Casimir bounds for spins 2 on a ring of 12 with second-neighbour bonds

All 12 sites have spin s = 2. H = Σ J Sᵢ·Sⱼ over 24 bonds:
J = 2 on 1–3, 1–11, 2–4, 2–12, 3–5, 4–6, 5–7, 6–8, 7–9, 8–10, 9–11, 10–12
J = 1 on 1–2, 1–12, 2–3, 3–4, 4–5, 5–6, 6–7, 7–8, 8–9, 9–10, 10–11, 11–12
Bound E₀, the lowest of its 2.4×10⁸ energies, by splitting H into solvable pieces.

Bounds are rounded outwards (lower ones down, upper ones up). Gaps, the slack and its shares come from the printed numbers.

If H is a sum of pieces, E₀ is at least the sum of their lowest eigenvalues. S(A) sums the spins on the sites A, so S(A)² = Σ s(s+1) + 2Σ Sᵢ·Sⱼ. Two such spins of sizes a and b, coupled to c (written a ⊗ b → c), have S(A)·S(B) = [c(c+1) − a(a+1) − b(b+1)]/2. Images are under the 24 symmetries generated by (2 12)(3 11)(4 10)(5 9)(6 8) and (1 2 3 4 5 6 7 8 9 10 11 12).

Minimizing each bond, E₀ ≥ −12×2×(2 + 1) − 12×2×2×(2 + 1) = −216. That would need S₁·S(2,3,11,12) = −4×6 = −24, below its minimum −18.

A star is a site with some of its neighbours. A linear program shares the couplings among stars:
  0.5 S₁·S(2,3,11) ≥ −0.5×2×(6 + 1) = −7 [24 images]
Pairs in several pieces get their full J: 2×0.5 = 1 on 1–2; 4×0.5 = 2 on 1–3 (and pairs equivalent by symmetry). So E₀ ≥ −24×7 = −168. No weights do better: ⟨Sᵢ·Sⱼ⟩ = −4 on 1–2, 1–12, 2–3, 3–4, 4–5, 5–6, 6–7, 7–8, 8–9, 9–10, 10–11, 11–12; −5 on 1–3, 1–11, 2–4, 2–12, 3–5, 4–6, 5–7, 6–8, 7–9, 8–10, 9–11, 10–12 obeys all such inequalities at this energy. But it makes S(1,2,3)² = 18 + 2×(−2×4 − 5) = −8, below its minimum 0.

Adding triangles:
  0.75 S₁·S(3,11) ≥ −0.75×2×(4 + 1) = −7.5 [12 images]
  0.25 S(1,2,3)² ≥ 0 [12 images]
Pairs in several pieces get their full J: 2×0.5 = 1 on 1–2; 2×0.75 + 0.5 = 2 on 1–3 (and pairs equivalent by symmetry). Subtract the squares' s(s+1) terms, 9×6 = 54. So E₀ ≥ −12×7.5 − 54 = −144. Bicliques such as S(1,2)·S(3,12) gain nothing.

S(A)², S(B)² and S(A)·S(B) commute, so mixed pieces are solvable too, bonded or not:
  −(7/144) S₁·S(2,4,5,10,12) + (7/432) S(2,4,5,10,12)² is least at 2 ⊗ 3 → 5: −(7/144)×6 + (7/432)×12 = −7/72 [24 images]
  −(7/108) S(1,2,3)·S(5,6,7) + (1/36) S(1,2,3)² + (1/36) S(5,6,7)² is least at 6 ⊗ 6 → 12: −(7/108)×36 + (1/36)×42 + (1/36)×42 = 0 [12 images]
  (35/108) S₁·S(2,3,11,12) + (7/108) S(2,3,11,12)² is least at 2 ⊗ 5 → 3: (35/108)×(−12) + (7/108)×30 = −35/18 [12 images]
  (53/108) S₁·S(3,11) + (7/432) S(3,11)² is least at 2 ⊗ 4 → 2: (53/108)×(−10) + (7/432)×20 = −55/12 [12 images]
Pairs in several pieces get their full J: 2×35/108 + 2×7/54 + 4×1/18 + 2×7/216 − 4×7/144 = 1 on 1–2; 2×53/108 + 2×35/108 + 7/54 + 2×1/18 + 6×7/216 − 7/108 = 2 on 1–3; 2×7/54 + 2×7/216 − 4×7/144 − 2×7/108 = 0 on 1–4; 7/54 + 5×7/216 − 2×7/144 − 3×7/108 = 0 on 1–5; 4×7/216 − 2×7/108 = 0 on 1–6, 1–7 (and pairs equivalent by symmetry). Subtract the squares' s(s+1) terms, (67/9)×6 = 134/3. So E₀ ≥ −24×7/72 − 12×35/18 − 12×55/12 − 134/3 = −376/3.

Any state's mean energy bounds E₀ from above. A collinear state with 2, 3, 6, 7, 10, 11 down frustrates 1–12, 2–3, 4–5, 6–7, 8–9, 10–11 and gives −12×8 − 6×4 + 6×4 = −96. In a coupled state Sᵢ acts as gᵢS(A) (projection theorem), with g = 1 at first. Joining A to B adds the energy K times the product S(A)·S(B), where K = Σ J gᵢgⱼ over the bonds between them:
  Align S(1,9) to 4: g = 1/2.
  Align S(2,6) to 4: g = 1/2.
  Align S(3,7) to 4: g = 1/2.
  Align S(8,12) to 4: g = 1/2.
  S(8,12) with S₁₀, 4 ⊗ 2 → 2: product (6 − 20 − 6)/2 = −10, K = 2×2×(1/2) = 2, energy −20; g scales by (20 − 10)/6 = 5/3 and −2/3.
  S(3,7) with S₅, 4 ⊗ 2 → 2: product (6 − 20 − 6)/2 = −10, K = 2×2×(1/2) = 2, energy −20; g scales by (20 − 10)/6 = 5/3 and −2/3.
  S(1,9) with S₁₁, 4 ⊗ 2 → 2: product (6 − 20 − 6)/2 = −10, K = 2×2×(1/2) = 2, energy −20; g scales by (20 − 10)/6 = 5/3 and −2/3.
  S(1,9,11) with S(3,5,7), 2 ⊗ 2 → 0: product (0 − 6 − 6)/2 = −6, K = 2×2×(5/6)×(5/6) = 25/9, energy −50/3.
  S₄ with S(8,10,12), 2 ⊗ 2 → 4: product (20 − 6 − 6)/2 = 4, K = 0, energy 0; g scales by 1/2 and 1/2.
  S(2,6) with S(4,8,10,12), 4 ⊗ 4 → 0: product (0 − 20 − 20)/2 = −20, K = 2×2×(1/2)×(1/2) + 2×2×(5/12)×(1/2) = 11/6, energy −110/3.
So E₀ ≤ −3×20 − 50/3 − 110/3 = −340/3, with S = 0.

method | certified E₀ | relative gap to −117.27
24 bonds | ≥ −216.00 | 84%
+ 132 stars | ≥ −168.00 | 43%
+ 12 triangles | ≥ −144.00 | 23%
+ 12 bicliques | ≥ −144.00 | 23%
60 pieces as above | ≥ −125.34 | 6.9%
SDP, ⟨O†O⟩ ≥ 0 for O linear in the spins (6 moments, <0.1 s) | ≥ −144.01 | 23%
SDP, O quadratic (126 moments, 0.1 s) | ≥ −118.11 | 0.72%
collinear | ≤ −96.00 | 18%
coupled | ≤ −113.33 | 3.4%
matrix-product state (80 multiplets kept, S = 0, 3 s) | ≤ −117.27 | 0

Uncertified ⟨Sᵢ·Sⱼ⟩, averaged over images, in the matrix-product state (coupled state in brackets): −0.12 (0.00) on 1–2, −4.83 (−4.72) on 1–3. The last split's slack, −117.27 + 125.34 = 8.07, divides among its pieces by how far their means in that state (from unrounded correlations) exceed their minima:
piece | mean | minimum | share with images
−(7/108) S(1,2,3)·S(5,6,7) + (1/36) S(1,2,3)² + (1/36) S(5,6,7)² | 0.262 | 0 | 39%
(53/108) S₁·S(3,11) + (7/432) S(3,11)² | −4.424 | −55/12 | 24%
(35/108) S₁·S(2,3,11,12) + (7/108) S(2,3,11,12)² | −1.792 | −35/18 | 23%
−(7/144) S₁·S(2,4,5,10,12) + (7/432) S(2,4,5,10,12)² | −0.048 | −7/72 | 15%
Rounding makes the shares total 101%.